The ground-state spin of Cr₇ as a sawtooth chain of 3 triangles

All 7 sites are Cr³⁺ (s = 3/2). H = Σ J Sᵢ·Sⱼ over 9 bonds (model values, cm⁻¹):
J = 12 on 3–4, 3–5, 4–5, 5–6, 5–7, 6–7
J = 10 on 1–2, 2–3
J = 8 on 1–3
Without diagonalizing, which total spin from 1/2 to 21/2 has the least energy E(S)? M is the total Sᶻ.

Bounds are rounded outwards (lower ones down, upper ones up) unless marked “about”. Differences and the percentage come from the printed bounds.

Lieb–Mattis fails on the loop 1–2–3–1, with its 3 antiferromagnetic bonds. A best collinear state turns 2, 5 down and frustrates 1–3, 3–4, 6–7, for an energy −225 + 2×72 = −81 and |M| = 9/2. Others tie with it at |M| = 3/2.

S(A) sums the spins on the sites A, and a ⊗ b → c gives the sizes of two spins and of their sum. In a coupled state Sᵢ acts as gᵢS(A) (projection theorem), with g = 1 at first. Joining A to B adds the energy K times the product S(A)·S(B), where K = Σ J gᵢgⱼ over the bonds between them:
  S₆ with S₇, 3/2 ⊗ 3/2 → 1: product (2 − 3.75 − 3.75)/2 = −2.75, K = 12, energy −33; g scales by 1/2 and 1/2.
  S₅ with S(6,7), 3/2 ⊗ 1 → 1/2: product (0.75 − 3.75 − 2)/2 = −2.5, K = 2×12×(1/2) = 12, energy −30; g scales by (3.75 − 2.5)/0.75 = 5/3 and −2/3.
  S₁ with S₂, 3/2 ⊗ 3/2 → 1: product (2 − 3.75 − 3.75)/2 = −2.75, K = 10, energy −27.5; g scales by 1/2 and 1/2.
  S₄ with S(5,6,7), 3/2 ⊗ 1/2 → 1: product (2 − 3.75 − 0.75)/2 = −1.25, K = 12×(5/3) = 20, energy −25; g scales by (3.75 − 1.25)/2 = 5/4 and −1/4.
  S(1,2) with S(4,5,6,7), 1 ⊗ 1 → 2: product (6 − 2 − 2)/2 = 1, K = 0, energy 0; g scales by 1/2 and 1/2.
  S(1,2,4,5,6,7) with S₃, 2 ⊗ 3/2 → 1/2: product (0.75 − 6 − 3.75)/2 = −4.5, K = 8×(1/4) + 10×(1/4) + 12×(5/8) + 12×(−5/24) = 9.5, energy −42.75.
So min E ≤ −33 − 30 − 27.5 − 25 − 42.75 = −158.25, with S = 1/2. A matrix-product state certifies E(1/2) ≤ −163.46. Any sector with a lower bound above that is out.

Split H − 18M into solvable pieces, whose minima add up to a lower bound. M′ is a piece's own M:
  2 S₂·S(1,3) is least at 3/2 ⊗ 3 → 3/2: 2×(−6) = −12
  4 S(1,2,3)² − 18M′ is least at spin 3/2: 4×3.75 − 18×(3/2) = −12
  6 S(3,4,5)² is least at spin 1/2: 6×0.75 = 4.5
  6 S(5,6,7)² − 18M′ is least at spin 1/2: 6×0.75 − 18×(1/2) = −4.5
Bonds in several pieces get their full J: 8 + 2 = 10 on 1–2, 2–3. The pieces' fields total 18 on 1, 2, 3, 5, 6, 7; 0 on 4. The field missing on single spins costs at most 18×(3/2) = 27. Subtract the squares' s(s+1) terms, 180. The sum is −12 − 12 + 4.5 − 4.5 − 27 − 180 = −231, so at M = S, E(S) ≥ −231 + 18S. That reaches −163.46 at S ≈ 3.75, and excludes S ≥ 9/2.

A moment bound minimizes ⟨H⟩ requiring only ⟨O†O⟩ ≥ 0 for spin polynomials O of a given degree (at degree 3, scalars and vectors on connected sites), and that S² acts as S(S+1) in the moments used. Optimality adds two facts about a sector's lowest state: ⟨[H, Sᵢ·Sⱼ×Sₖ]⟩ = 0, and ⟨[O, [H, O]]⟩ ≥ 0 for O = Σ c Sᵢ·Sⱼ. Certified bounds on E(S) (costs are for S = 1/2), with a dash where one wasn't run:
S | multiplets | degree 1 (16 moments, <0.1 s) ≥ | degree 2 (167, <0.1 s) ≥ | + optimality (167, 0.1 s) ≥ | + degree 3 (541, 0.5 s) ≥ | trial ≤
1/2 | 210 | −187.53 | −166.22 | −165.94 | −164.10 | −163.46
3/2 | 364 | −188.44 | −165.71 | −165.13 | −162.71 | −160.53
5/2 | 426 | −186.52 | −158.78 | – | – | –
7/2 | 400 | −178.60 | −145.74 | – | – | –
The spins not listed are already excluded.

Degree 1 removes none; degree 2 removes S = 5/2 and 7/2; optimality removes none; degree 3 removes S = 3/2. E(1/2) is enclosed to 0.64 cm⁻¹ (0.39% of 163.46). So the ground state has S = 1/2, and not the collinear 3/2 or 9/2. The lowest level of another spin lies between −162.71 + 163.46 = 0.75 and −160.53 + 164.1 = 3.57 cm⁻¹ higher. In H − hM, no higher spin crosses before h = 0.75 cm⁻¹, about 0.80 T at g = 2 (0.9337 cm⁻¹ per tesla).

Uncertified, symmetrized ⟨Sᵢ·Sⱼ⟩ at S = 1/2 in the last relaxation (trial state in brackets), for one bond of each symmetry class: −2.96 (−2.73) on 1–2, −0.34 (−0.75) on 1–3, −1.49 (−1.46) on 2–3, −2.22 (−2.08) on 3–4, −0.71 (−0.61) on 3–5, −1.74 (−1.90) on 4–5, −1.19 (−1.15) on 5–6, −2.68 (−2.75) on 6–7.